Bound states of a network with twelve attractive vertices and three leads

The wires are AC, CE, EF, FG, GH, HI, IK, JL, MN of length 1; AB, BD, DF, HJ, LM of length 2. Half-infinite leads start at E, G and J. A continuous ψ has the energy ∫ψ′² + Σαψ(vertex)², with α = −1 at A, B, C, D, E, G, H, I, K, L, M and N; α = 0 at F and J. Count the levels λ = −κ² below the continuum, and bound them.

Bounds on λ and κ are rounded outwards (lower ones down, upper ones up), and for the supersolution κ coth κℓ is rounded down and κ/sinh κℓ up. Percentages and factors come from the printed bounds, and are rounded up.

For given vertex values, named after the vertices, the least energy is approached with ψ linear on the wires and nearly constant on the leads:

A²/2 + C² + E² + 5F²/2 + G² + 3H²/2 + I² + 3J²/2 + L²/2 + M²/2 − AB − 2AC − BD − 2CE − DF − 2EF − 2FG − 2GH − 2HI − HJ − 2IK − 2JL − LM − 2MN
= (1/2)(A − B − 2C)² − (1/2)(B + 2C + D)² + (C + D − E)² − (1/2)(D − 2E + F)² + 2(E − F)² + (F − G)² + (I − H − K)² − (K + H)² + (3/2)(H − 2G/3 − J/3)² − (2/3)(G + J/2)² + (3/2)(J − 2L/3)² − (1/6)(L + 3M)² + 2(M − N/2)² − (1/2)N².

With six negative squares, there are exactly six negative levels.

Cutting every wire at its midpoint lowers all levels, and forcing ψ = 0 at a vertex's neighbours raises the lowest. Either way, each attractive vertex is left at the centre of a star, whose κ solves one equation.

vertex | cut star | pinned star
A, L, M | κ[tanh(κ/2) + tanh(κ)] = 1, κ ≤ 0.888 | unbound: Σ1/ℓ = 3/2 ≥ 1
B, D | κ[2 tanh(κ)] = 1, κ ≤ 0.772 | unbound: Σ1/ℓ = 1 ≥ 1
C, I | κ[2 tanh(κ/2)] = 1, κ ≤ 1.044 | unbound: Σ1/ℓ = 2 ≥ 1
E, G | κ[1 + 2 tanh(κ/2)] = 1, κ ≤ 0.624 | unbound: Σ1/ℓ = 2 ≥ 1
H | κ[2 tanh(κ/2) + tanh(κ)] = 1, κ ≤ 0.745 | unbound: Σ1/ℓ = 5/2 ≥ 1
K, N | κ[tanh(κ/2)] = 1, κ ≤ 1.544 | unbound: Σ1/ℓ = 1 ≥ 1

So λ₁ ≥ −2.39. No pinned star binds, though the network does.

For given vertex values, the least energy plus κ²∫ψ² is a quadratic form. Its matrix Q has the diagonal α + κ×(leads) + Σκ coth κℓ and the off-diagonals −κ/sinh κℓ. At κ = 1.17, (κ coth κℓ, κ/sinh κℓ) is (1.419, 0.804) for ℓ = 1; (1.191, 0.228) for ℓ = 2. Rounded down and applied to (1, 1, 1, 1, 1, 1, 2, 5, 14, 2, 27, 5, 26, 50), Q gives

A: 1.610×1 − 0.228×1 − 0.804×1 = 0.578
B: 1.382×1 − 0.228×(1 + 1) = 0.926
C: 1.838×1 − 0.804×(1 + 1) = 0.23
D: 1.382×1 − 0.228×(1 + 1) = 0.926
E: 3.008×1 − 0.804×(1 + 1) = 1.4
F: 4.029×1 − 0.228×1 − 0.804×(1 + 2) = 1.389
G: 3.008×2 − 0.804×(1 + 5) = 1.192
H: 3.029×5 − 0.804×(2 + 14) − 0.228×2 = 1.825
I: 1.838×14 − 0.804×(5 + 27) = 0.004
J: 3.780×2 − 0.228×5 − 0.804×5 = 2.4
K: 0.419×27 − 0.804×14 = 0.057
L: 1.610×5 − 0.804×2 − 0.228×26 = 0.514
M: 1.610×26 − 0.228×5 − 0.804×50 = 0.52
N: 0.419×50 − 0.804×26 = 0.046

Such a positive vector with no negative row (a supersolution) makes Q positive semidefinite, so λ₁ ≥ −1.3689. In general Q has one negative pivot for each level below −κ². Take the pivots from A to N.

At κ = 1.164 they are 1.60, 1.34, 1.42, 1.33, 2.54, 3.72, 2.82, 2.79, 1.60, 3.74, 0.0093, 1.42, 1.56, 0.00097, and at 1.163 the negative one is N's −0.00045, so −1.3549 ≤ λ₁ ≤ −1.3525.
At κ = 1.158 they are 1.59, 1.33, 1.40, 1.32, 2.52, 3.70, 2.81, 2.77, 1.59, 3.73, 0.00099, 1.36, 1.55, −0.0079, and at 1.157 the negative ones are K's −0.00040 and N's −0.0080, so −1.3410 ≤ λ₂ ≤ −1.3386.
At κ = 0.796 they are 1.07, 0.623, 0.513, 0.499, 0.468, 0.521, 0.642, 1.00, 0.596, 2.60, −1.24, 0.775, 0.920, −0.681, and at 0.795 the negative ones are H's −3.3, K's −0.29 and N's −0.68, so −0.6337 ≤ λ₃ ≤ −0.6320.
At κ = 0.507 they are 0.745, 0.080, −3.76, 0.283, 0.026, 1.47, 1.05, 0.954, 0.206, 1.18, −7.72, 0.303, 0.154, −5.89, and at 0.506 the negative ones are C's −3.9, F's −1.5, K's −1.8 and N's −5.3, so −0.2571 ≤ λ₄ ≤ −0.2560.
At κ = 0.334 they are 0.609, −0.210, 2.16, −0.097, 6.79, 1.78, 0.866, 0.533, −0.733, 2.54, 0.834, −0.0064, 34.6, 0.0090, and at 0.333 the negative ones are B's −0.21, D's −0.099, I's −0.75, L's −0.0091 and N's −0.0029, so −0.11156 ≤ λ₅ ≤ −0.11088.
At κ = 0.15 they are 0.522, −0.435, 1.15, −0.402, 2.43, 1.27, 0.381, −1.07, 1.94, 1.79, −0.535, −1.5×10⁻⁵, 15850, 0.0074, and at 0.149 the negative ones are B's −0.44, D's −0.40, H's −1.1, K's −0.54, L's −0.0018 and N's −9.4×10⁻⁵, so −0.02250 ≤ λ₆ ≤ −0.02220.

Against those upper bounds, κ² of the deepest cut stars overstates the binding energies by at most 77%, 79%, 73%, a factor of 4.3, a factor of 7.2 and a factor of 36, and the supersolution, with κ set just above the numerical ground state's, overstates the first by at most 1.3%.

With R the inverse of the zero-energy form's matrix, changing one α by −1/Rᵥᵥ makes that form singular, and a level passes through zero.

vertex | α | Rᵥᵥ | the count becomes
A | −1 | −1 | 5 for α ≥ 0
B | −1 | −1 | 5 for α ≥ 0
C | −1 | −1/2 | 5 for α ≥ 1
D | −1 | −1 | 5 for α ≥ 0
E | −1 | −1/2 | 5 for α ≥ 1
F | 0 | −1 | 5 for α ≥ 1
G | −1 | −2 | 5 for α ≥ −1/2
H | −1 | 0 | 6 for every α
I | −1 | 0 | 6 for every α
J | 0 | −2 | 5 for α ≥ 1/2
K | −1 | −1 | 5 for α ≥ 0
L | −1 | −6 | 5 for α ≥ −5/6 ≈ −0.833
M | −1 | 0 | 6 for every α
N | −1 | −2 | 5 for α ≥ −1/2